Temple's bound with a proved gap for an 11-site piece of the triangular lattice in the Hubbard model

The sites, with one orbital each, lie on a triangular grid:

   1   2   3   4
 5   6       7   8
       9  10
        11

The 16 nearest-neighbour bonds are 1–2–3–4, 5–6, 7–8, 9–10–11, 1–5, 1–6, 2–6, 3–7, 4–7, 4–8, 6–9, 7–10 and 9–11. The Hamiltonian is H = −t Σ hᵢⱼ + U Σ nᵢ↑nᵢ↓, where hᵢⱼ = Σσ (c†ᵢσ cⱼσ + h.c.) hops along a bond. Here t = 1 and U = 4, so energies are in units of t.

With five electrons and total spin 1/2, this finite lattice model has 5,445 multiplets, with energies E₀ ≤ E₁ ≤ …. We bound E₀ from both sides, using only products of the Hamiltonian with vectors.

Bounds are rounded outwards: lower ones (including Temple's ρ) down, and upper ones (the mean energies) up. Differences and percentages come from the printed numbers.

Temple's inequality says that a state with mean energy m and variance σ² gives E₀ ≥ m − σ²/(ρ − m), provided that m < ρ ≤ E₁. It follows from ⟨(H − E₀)(H − ρ)⟩ ≥ 0. A Ritz value for E₁ is an upper bound, so it can't serve as ρ. But the repulsion is positive, so no level Eⱼ falls as U grows, and at U = 0 all are known. The one-electron levels are −3.0379, −2.5133, −1.9580, −0.5230, 0.2365, 0.4789, 0.6313, 1.2250, 1.5944, 1.6627 and 2.2036. Listing their occupations from the lowest up, the free doublets begin:

level | occupations | energy
E₀ | 221 | −13.0604
E₁ | 212 | −12.5051
E₂ | 122 | −11.9805
E₃ | 2201 | −11.6254
E₄–E₅ | 2111 | −11.0701

The free E₁ gives ρ = −12.506, but at U = 4 the best trial state has m = −11.5651698, which is above it. So start from E₄ ≥ −11.071 and raise U in steps, with the start and the steps planned from the numerical low spectrum up to the final U. Eⱼ ≥ x means that at most j levels lie below x, so finding i of them in a window under x leaves at most j − i below the window, there and at all larger U. Residuals verify each value to 10⁻⁴ (0.05 s in all, without the planning).

U | known | eigenvalues found below that | conclusion
1 | E₄ ≥ −11.071 | −11.0791 | E₃ ≥ −11.080
1.9 | E₃ ≥ −11.080 | −11.0897 | E₂ ≥ −11.090
3.3 | E₂ ≥ −11.090 | −11.1220 | E₁ ≥ −11.123

So ρ = −11.123 is valid at U = 4, whereas such a chain from E₂ or E₃ is estimated to end near −12.00 or −11.65. The trial states are Lanczos vectors grown from the free ground doublet, which has Σ⟨nᵢ↑nᵢ↓⟩ = 2×0.0713 + 2×0.0383 + 2×0.0264 + 2×0.1042 + 2×0.0309 + 0.0097 = 0.5519, and so m ≈ −13.0604 + 4×0.5519. The tridiagonal matrix begins with −10.85, −1.85, 3.45, −1.01, 0.22 on its diagonal and 2.50, 3.03, 6.44, 3.94 beside it. Lehmann's bound is Temple's for the vector of the same Krylov space that makes it highest. Widths are shares of the 0.713 that m gains in all.

Lanczos steps | m ≥ E₀ | σ² | ρ − m | Temple | width | Lehmann | width
0 | −10.852 | 6.27 | −0.271 | no bound | – | no bound | –
1 | −11.502 | 0.579 | 0.379 | −13.03 | 214% | −12.93 | 200%
2 | −11.543 | 0.119 | 0.420 | −11.83 | 40% | −11.78 | 33%
3 | −11.5585 | 0.0316 | 0.4355 | −11.632 | 10% | −11.613 | 7.6%
4 | −11.561 | 0.0124 | 0.438 | −11.590 | 4.1% | −11.580 | 2.7%
6 | −11.56419 | 0.00427 | 0.44119 | −11.5739 | 1.4% | −11.5683 | 0.58%
8 | −11.5649 | 0.00116 | 0.4419 | −11.5676 | 0.38% | −11.5661 | 0.17%
10 | −11.565138 | 0.000196 | 0.442138 | −11.56559 | 0.063% | −11.56536 | 0.031%
12 | −11.565167 | 0.000020 | 0.442167 | −11.565213 | 0.0065% | −11.565197 | 0.0042%
15 | −11.5651698 | 0.00000099 | 0.4421698 | −11.565173 | 0.00045% | −11.565172 | 0.00031%

Taking E₀ ≈ −11.5651698, after two steps the upper bound is off by 0.022 and Temple's by 0.26. The inequality allows the admixed states to sit at ρ, 0.442 above E₀, while their typical excitation energy σ²/(m − E₀) is 0.119/0.022 ≈ 5.4. The numerical E₁ ≈ −10.935 in place of ρ would narrow Temple's last bracket by a factor of 1.43. Temple's last bound is −11.565173, and Lehmann's best gives −11.565172 ≤ E₀ ≤ −11.5651698. This doublet is nondegenerate, with the next at least 0.4421698 higher.